Two proposed lower bounds for masses 5, 1 and ∞ and charges −1, −3/4 and 2

In the 3D continuum (ħ = 1), three particles with masses 5, 1 and ∞ and charges −1, −3/4 and 2 have
H = p₁²/10 + p₂²/2 + 3/(4r₁₂) − 2/r₁₃ − 3/(2r₂₃).
E is the bottom of the spectrum, with particle 3 fixed.
Test these claims.
(a) 1/r₁₂ ≥ 1/(r₁₃ + r₂₃) ≥ (1/r₁₃ + 1/r₂₃)/4 lowers both attractions by 3/16, so E ≥ −5·(29/16)²/2 − (21/16)²/2.
(b) Particle 1 has at least −10, and screens particle 2's attraction from 3/2 to 3/4, so E ≥ −10 − 1·(3/4)²/2.

Final and intermediate bounds are rounded outwards (lower ones down, upper ones up) unless marked otherwise, with their coefficients rounded in the safe direction. The gap comes from the printed bounds.

1. A trial state. Any state's mean energy bounds E from above. Put r₁₂ = x + y, r₁₃ = x + z, r₂₃ = y + z, with volume r₁₂r₁₃r₂₃ dx dy dz. For the weight exp(−αx − βy − γz), let Π = αβγ. In units of 1/Π³, the overlap (the integral of 1) is 2(α + β + γ)(αβ + αγ + βγ) − 4Π, and the integral of 1/r₁₂ is 2α²β² + (α + β + γ)Π. By parts, ψ = e^(−F) has ⟨p²⟩ = ⟨∇²F⟩/2. Take ψ = exp(−6r₁₃ − r₂₃/2).
ψ² has (α, β, γ) = (12, 1, 13), Π = 156 and overlap 2·26·181 − 4·156 = 8788. 1/r₁₂ gives 2·12² + 4056 = 4344, 1/r₁₃ gives 2·156² + 4056 = 52728 and 1/r₂₃ gives 2·13² + 4056 = 4394.
Then p₁² gives 6·52728 = 316368 and p₂² gives (1/2)·4394 = 2197. The kinetic energy is 0.1·316368 + (1/2)·2197 = 32735.3 and the net attraction is −(3/4)·4344 + 2·52728 + (3/2)·4394 = 108789.
Multiplying the exponents by λ gives ⟨H⟩ ≤ 3.725λ² − 12.3792λ. At λ ≈ 1.662, E ≤ −12.3792²/(4·3.725) ≤ −10.284.

2. A bound that holds. Without 3/(4r₁₂) the ground state is exp(−10r₁₃ − 3r₂₃/2), at −10 − 9/8 = −89/8, and the next level is 27/32 higher. The bare ground state has ⟨r₁₂⟩ = 3/20 + 3/3 − (3·10² + 7·10·(3/2) + 3·(3/2)²)/(2·(23/2)³) ≤ 1.015, so by Cauchy–Schwarz 3/(4r₁₂) is at least (3/4)/1.015 times its projector. That lifts this one state and leaves the next level where it is.
E ≥ −89/8 + min((3/4)/1.015, 27/32) ≥ −10.387.

3. The claims.
(a) comes to −9.075 (rounded down), and is false: the trial state lies at least 1.209 below it. The second inequality is reversed: at the radii 1/10 and 4/3 its sides are 0.698 and 2.69.
(b) comes to −10.282 (rounded down), and is false: the trial state lies at least 0.002 below it. By Newton's theorem 3/(4r₂₃) is the most that a spherical cloud can repel, so this is an upper bound.

Result: −10.387 ≤ E ≤ −10.284. The gap is 1.0% of the trial state's total binding, 10.284.